Quantum Max Cut on a graph with 9 vertices and 13 edges

On 9 qubits, hᵢⱼ = (1 − SWAPᵢⱼ)/2 projects on a singlet. Bound the top eigenvalue λ of Σ hᵢⱼ over the 13 edges 1–2, 1–7, 2–3, 3–4, 3–6, 4–5, 4–6, 5–6, 5–9, 6–7, 6–9, 7–8, 8–9.

Bounds are rounded outwards (lower ones down, upper ones up). Percentages come from the printed bounds, and the share of λ that the matching achieves is rounded down.

Any state's score bounds λ from below. A maximum cut, {1,3,5,6,8} | {2,4,7,9}, misses 3–6, 5–6, and scores 11/2 as a product state. Singlets on the matching 2–3, 4–6, 5–9, 7–8 leave 1/4 on the other edges, and score 4 + 9/4 = 6.25.

From above, a star of d edges has Σh ≤ (d+1)/2, so the positive parts of 2⟨h⟩ − 1 form a fractional matching. Its dual, yᵢ + yⱼ ≥ 1 with y = 1/2 on every vertex, gives λ ≤ (13 + 4.5)/2 = 8.75.

Squares of Hermitian operators are nonnegative, and expand by h² = h and {hᵢⱼ, hᵢₖ} = (hᵢⱼ + hᵢₖ − hⱼₖ)/2.
  (3 − 2(h₁₂ + h₁₇))² = 9 − 6(h₁₂ + h₁₇) − 2h₂₇, weight 18
  (3 − 2(h₁₂ + h₂₃))² = 9 − 6(h₁₂ + h₂₃) − 2h₁₃, weight 35
  (2 − (h₂₃ + h₃₄ + h₃₆))² = 4 − 2(h₂₃ + h₃₄ + h₃₆) − 0.5(h₂₄ + h₂₆ + h₄₆), weight 55
  (4 − 2(h₃₄ + h₄₆) − 3h₄₅)² = 16 − 7(h₃₄ + h₄₆) − 9h₄₅ − 3(h₃₅ + h₅₆) − 2h₃₆, weight 18
  (6 − 4h₄₅ − 3(h₅₆ + h₅₉))² = 36 − 20h₄₅ − 16.5(h₅₆ + h₅₉) − 6(h₄₆ + h₄₉) − 4.5h₆₉, weight 7
  (5 − 2(h₃₆ + h₅₆ + h₆₇ + h₆₉) − h₄₆)² = 25 − 9(h₃₆ + h₅₆ + h₆₇ + h₆₉) − 5h₄₆ − (h₃₄ + h₄₅ + h₄₇ + h₄₉) − 2(h₃₅ + h₃₇ + h₃₉ + h₅₇ + h₅₉ + h₇₉), weight 12
  (2 − (h₁₇ + h₆₇ + h₇₈))² = 4 − 2(h₁₇ + h₆₇ + h₇₈) − 0.5(h₁₆ + h₁₈ + h₆₈), weight 106
  (3 − 2(h₇₈ + h₈₉))² = 9 − 6(h₇₈ + h₈₉) − 2h₇₉, weight 18
  (8 − 4(h₅₉ + h₆₉) − 5h₈₉)² = 64 − 30(h₅₉ + h₆₉) − 35h₈₉ − 8h₅₆ − 10(h₅₈ + h₆₈), weight 6
  (3 − 2(h₃₄ + h₃₆ + h₄₆))² = 9 − 6(h₃₄ + h₃₆ + h₄₆), weight 11
The weighted sum is ≥ 0, with constant 18×9 + 35×9 + 55×4 + 18×16 + 7×36 + 12×25 + 106×4 + 18×9 + 6×64 + 11×9 = 2606. Dropping non-edges, each coefficient of −h should reach 320:
  1–2: 18×6 + 35×6 = 318, short by 2
  1–7: 18×6 + 106×2 = 320
  2–3: 35×6 + 55×2 = 320
  3–4: 55×2 + 18×7 + 12×1 + 11×6 = 314, short by 6
  3–6: 55×2 + 18×2 + 12×9 + 11×6 = 320
  4–5: 18×9 + 7×20 + 12×1 = 314, short by 6
  4–6: 55×0.5 + 18×7 + 7×6 + 12×5 + 11×6 = 321.5
  5–6: 18×3 + 7×16.5 + 12×9 + 6×8 = 325.5
  5–9: 7×16.5 + 12×2 + 6×30 = 319.5, short by 0.5
  6–7: 12×9 + 106×2 = 320
  6–9: 7×4.5 + 12×9 + 6×30 = 319.5, short by 0.5
  7–8: 106×2 + 18×6 = 320
  8–9: 18×6 + 6×35 = 318, short by 2
Since h ≤ 1, λ ≤ (2606 + 17)/320 < 8.1969.

Diagonalization certifies 7.41410 ≤ λ ≤ 7.41411. Measured from the lower end, the stars are 18% off and these squares 11%. At level k of a hierarchy, a semidefinite program finds the best sum of squares of degree-k polynomials in Paulis or swaps:
  Pauli level 1 (36 moments): λ ≤ 10.2675, 38% off
  swap level 1 (414 moments): λ ≤ 7.6302, 2.9% off
  Pauli level 2 (414 moments, 0.2 s): λ ≤ 7.5127, 1.3% off
  swap level 1 plus products of two edges (1153 moments, 1 s): λ ≤ 7.41411, <0.001% off

Uncertified ⟨h⟩ at swap level 1 (in brackets, the top eigenstate): 0.72 (0.75) on 1–2, 0.61 (0.48) on 1–7, 0.68 (0.70) on 2–3, 0.58 (0.54) on 3–4, 0.46 (0.25) on 3–6, 0.80 (0.78) on 4–5, 0.36 (0.49) on 4–6, 0.29 (0.13) on 5–6, 0.49 (0.51) on 5–9, 0.62 (0.69) on 6–7, 0.60 (0.69) on 6–9, 0.68 (0.71) on 7–8, 0.74 (0.69) on 8–9. The relaxation puts 12.191 on the 36 pairs within {1…9}, where a total spin ≥ 1/2 allows (9 − 1)(9 + 3)/8 = 12. That constraint alone gives 7.5897, closing 19% of the gap.

Total spin 9/2 scores 0. For each lower total spin S, the top eigenvalue, and its bound from swap level 1 with ⟨hS²⟩ = S(S+1)⟨h⟩ imposed:
  S = 7/2, irrep [8,1], dimension 9 − 1 = 8: 3.140; bound 3.141
  S = 5/2, irrep [7,2], dimension 36 − 9 = 27: 4.894; bound 5.129
  S = 3/2, irrep [6,3], dimension 84 − 36 = 48: 6.453; bound 6.716
  S = 1/2, irrep [5,4], dimension 126 − 84 = 42: 7.414; bound 7.576
Only S = 1/2 has a bound reaching λ.

By the printed squares alone, the matching achieves 6.25/8.1969 ≥ 76.2% of λ.